Nine strictly correlated dipoles in an exponential dot with a dome-shaped core

In the continuous plane, nine dipoles have a density ρ that is the sum of a part ∝ (1 − r²/4) for r < 2, holding 1.5, and a part ∝ exp(−r), holding 7.5. Pairs at distance d repel with w = 1/d³. V is the least mean repulsion of any plan, a joint distribution of the 9 positions with density ρ.

Bounds on V are rounded outwards (lower ones down, upper ones up), and percentages come from the printed numbers unless stated otherwise.

A first bound uses only ∫r²ρ = 1.5·(4/3) + 7.5·6 = 47. As Σ_{i<j} d² = 9Σ|r_i|² − |Σr_i|², the mean d² of the 36 pairs is at most (1/4)·47 = 11.75, and since w is falling and convex in d², V is at least 36 times w at that d²: V ≥ 0.89.

Upper bounds. The mean number N(r) within r is 1, 2, … at r = 0.546, 0.833, 1.09, 1.35, 1.64, 2.02, 2.60, 3.52. Cut ρ into 1800 thin annuli of equal weight, deal them into 200 equally likely configurations, optimize each one's angles and rotate it at random. Placing dipoles at N(r) = t, 1 + t, 2 + t, … for 0 < t < 1 gives V ≤ 6.4664, the zigzag t, 2 − t, 2 + t, 4 − t, 4 + t, … gives 6.0970, and annealing the deal gives 5.9869 (6 s).

Lower bounds. Suppose w ≥ g = u(r) + u(r′) + Σ_{l≤L} K_l(r, r′) cos lθ at all radii and mutual angles θ, where each kernel K_l is positive semidefinite. Summed over all pairs and self-pairs, its term is a sum of squared multipole moments, which average at least those of ρ (zero for l > 0). So V ≥ 8∫ρu + ½∬ρρK₀ − ½Σ∫ρK_l(r, r). A semidefinite program finds g in 18 radial splines, and interval arithmetic checks it everywhere, lowering it slightly where needed. Gaps to the best plan are relative to its repulsion:
L | unknowns | V ≥ | gap | time | g at r = r′ = 1.5
0 | 171 | 2.9457 | 51% | 6 s | 0.0370
1 | 342 | 4.9937 | 17% | 12 s | 0.0973 + 0.0894 cos θ
2 | 513 | 5.7338 | 4.2% | 12 s | 0.1749 + 0.2157 cos θ + 0.0778 cos 2θ
3 | 684 | 5.9544 | 0.54% | 16 s | 0.2408 + 0.3253 cos θ + 0.1466 cos 2θ + 0.0502 cos 3θ
4 | 855 | 5.9615 | 0.42% | 15 s | 0.2548 + 0.3457 cos θ + 0.1643 cos 2θ + 0.0603 cos 3θ + 0.0073 cos 4θ
6 | 1197 | 5.9640 | 0.38% | 26 s | 0.2509 + 0.3431 cos θ + 0.1600 cos 2θ + 0.0593 cos 3θ + 0.0051 cos 4θ + 0.0010 cos 5θ + 0.0002 cos 6θ
8 | 1539 | 5.9686 | 0.31% | 28 s | 0.2474 + 0.3362 cos θ + 0.1514 cos 2θ + 0.0581 cos 3θ + 0.0031 cos 4θ + 0.0026 cos 5θ + 0.0002 cos 6θ + 0.0040 cos 7θ + 0.0003 cos 8θ
12 | 2223 | 5.9688 | 0.30% | 68 s | 0.2473 + 0.3365 cos θ + 0.1514 cos 2θ + 0.0583 cos 3θ + 0.0028 cos 4θ + 0.0026 cos 5θ + 0.0002 cos 6θ + 0.0041 cos 7θ + 0.0003 cos 8θ
Terms of g under 0.00005 in size are left out.

So 5.9688 ≤ V ≤ 5.9869. What follows is uncertified. In the best plan, multipole fluctuations account for 2% of the unrounded gap (l = 0), 6% (l = 1), 5% (l = 2), 4% (l = 3) and 2% (l = 5). The rest is any other l, w − g on the plan's pairs, and discretization.

The bound's derivative approximates the Kantorovich potential v = δV/δρ; a trap −v would balance the repulsion. The last three columns are averages over the best plan, for a dipole at r and for the count within r:
r | N(r) | ρ | v − v(5.5) | outward force | distance to nearest neighbour | count's variance
0.22 | 0.19 | 1.2 | 5.38 | 2.0 | 1.1 | 0.16
0.41 | 0.61 | 1.0 | 4.89 | 3.2 | 1.0 | 0.24
0.69 | 1.48 | 0.81 | 3.90 | 3.8 | 1.1 | 0.29
0.92 | 2.33 | 0.66 | 3.07 | 3.5 | 1.1 | 0.45
1.1 | 3.03 | 0.56 | 2.49 | 3.0 | 1.2 | 0.19
1.4 | 4.17 | 0.42 | 1.73 | 2.1 | 1.3 | 0.52
1.6 | 4.87 | 0.33 | 1.34 | 1.7 | 1.4 | 0.62
1.9 | 5.73 | 0.20 | 0.919 | 1.1 | 1.5 | 0.26
2.4 | 6.69 | 0.11 | 0.502 | 0.58 | 1.9 | 0.47
3 | 7.51 | 0.059 | 0.253 | 0.28 | 2.3 | 0.48
4.2 | 8.42 | 0.018 | 0.0641 | 0.080 | 3.3 | 0.27
5.5 | 8.80 | 0.0049 | 0 | 0.028 | 4.4 | 0.16

How closely the rounded series for g follow w at r = r′ = 1.5:
θ | w | L = 1 | L = 2 | L = 4 | L = 12
15° | 16.6549 | 0.1837 | 0.4506 | 0.7773 | 0.7455
30° | 2.1362 | 0.1747 | 0.4006 | 0.6327 | 0.6069
45° | 0.6609 | 0.1605 | 0.3274 | 0.4493 | 0.4426
60° | 0.2963 | 0.1420 | 0.2439 | 0.2816 | 0.2836
75° | 0.1642 | 0.1204 | 0.1634 | 0.1630 | 0.1619
90° | 0.1048 | 0.0973 | 0.0971 | 0.0978 | 0.0988
105° | 0.0742 | 0.0742 | 0.0517 | 0.0693 | 0.0730
120° | 0.0570 | 0.0526 | 0.0282 | 0.0565 | 0.0570
150° | 0.0411 | 0.0199 | 0.0270 | 0.0339 | 0.0356
180° | 0.0370 | 0.0079 | 0.0370 | 0.0204 | 0.0005

Each program's dual is a relaxed pair distribution. In any plan 9 + 2⟨Σ_{i<j} cos lθ⟩ is a mean square, but these distributions need to keep it nonnegative only for l ≤ L:
l | L = 1 | L = 2 | L = 4 | L = 12 | plan
1 | 0.4 | 0.4 | 0.4 | 0.4 | 0.3
2 | −55 | 1.2 | 0.4 | 0.4 | 0.8
3 | 28 | −39 | 4 | 4 | 4
4 | 61 | 36 | 6 | 3 | 2.2
5 | −18 | 4 | 14 | 15 | 2.2
6 | −27 | 35 | 27 | 21 | 28

Some of the plan's configurations, as radii and angles from the outermost, with their repulsion before rounding:
5.4 at 0°, 3.1 at 169°, 3.0 at 94°, 1.4 at 277°, 1.4 at 344°, 1.1 at 209°, 1.1 at 53°, 0.94 at 132°, 0.16 at 306°: repulsion 5.83
5.2 at 0°, 2.9 at 146°, 2.6 at 77°, 1.6 at 258°, 1.5 at 324°, 1.2 at 192°, 1.0 at 31°, 0.78 at 115°, 0.28 at 280°: repulsion 5.95
4.4 at 0°, 2.8 at 134°, 2.2 at 68°, 1.8 at 248°, 1.6 at 313°, 1.2 at 185°, 0.89 at 18°, 0.70 at 110°, 0.37 at 263°: repulsion 6.03
4.1 at 0°, 2.7 at 128°, 2.0 at 243°, 2.0 at 63°, 1.6 at 307°, 1.3 at 182°, 0.84 at 9°, 0.63 at 108°, 0.45 at 257°: repulsion 6.05
8.0 at 0°, 2.1 at 123°, 2.0 at 238°, 2.0 at 58°, 2.0 at 303°, 1.1 at 180°, 1.0 at 1°, 0.51 at 92°, 0.51 at 269°: repulsion 6.02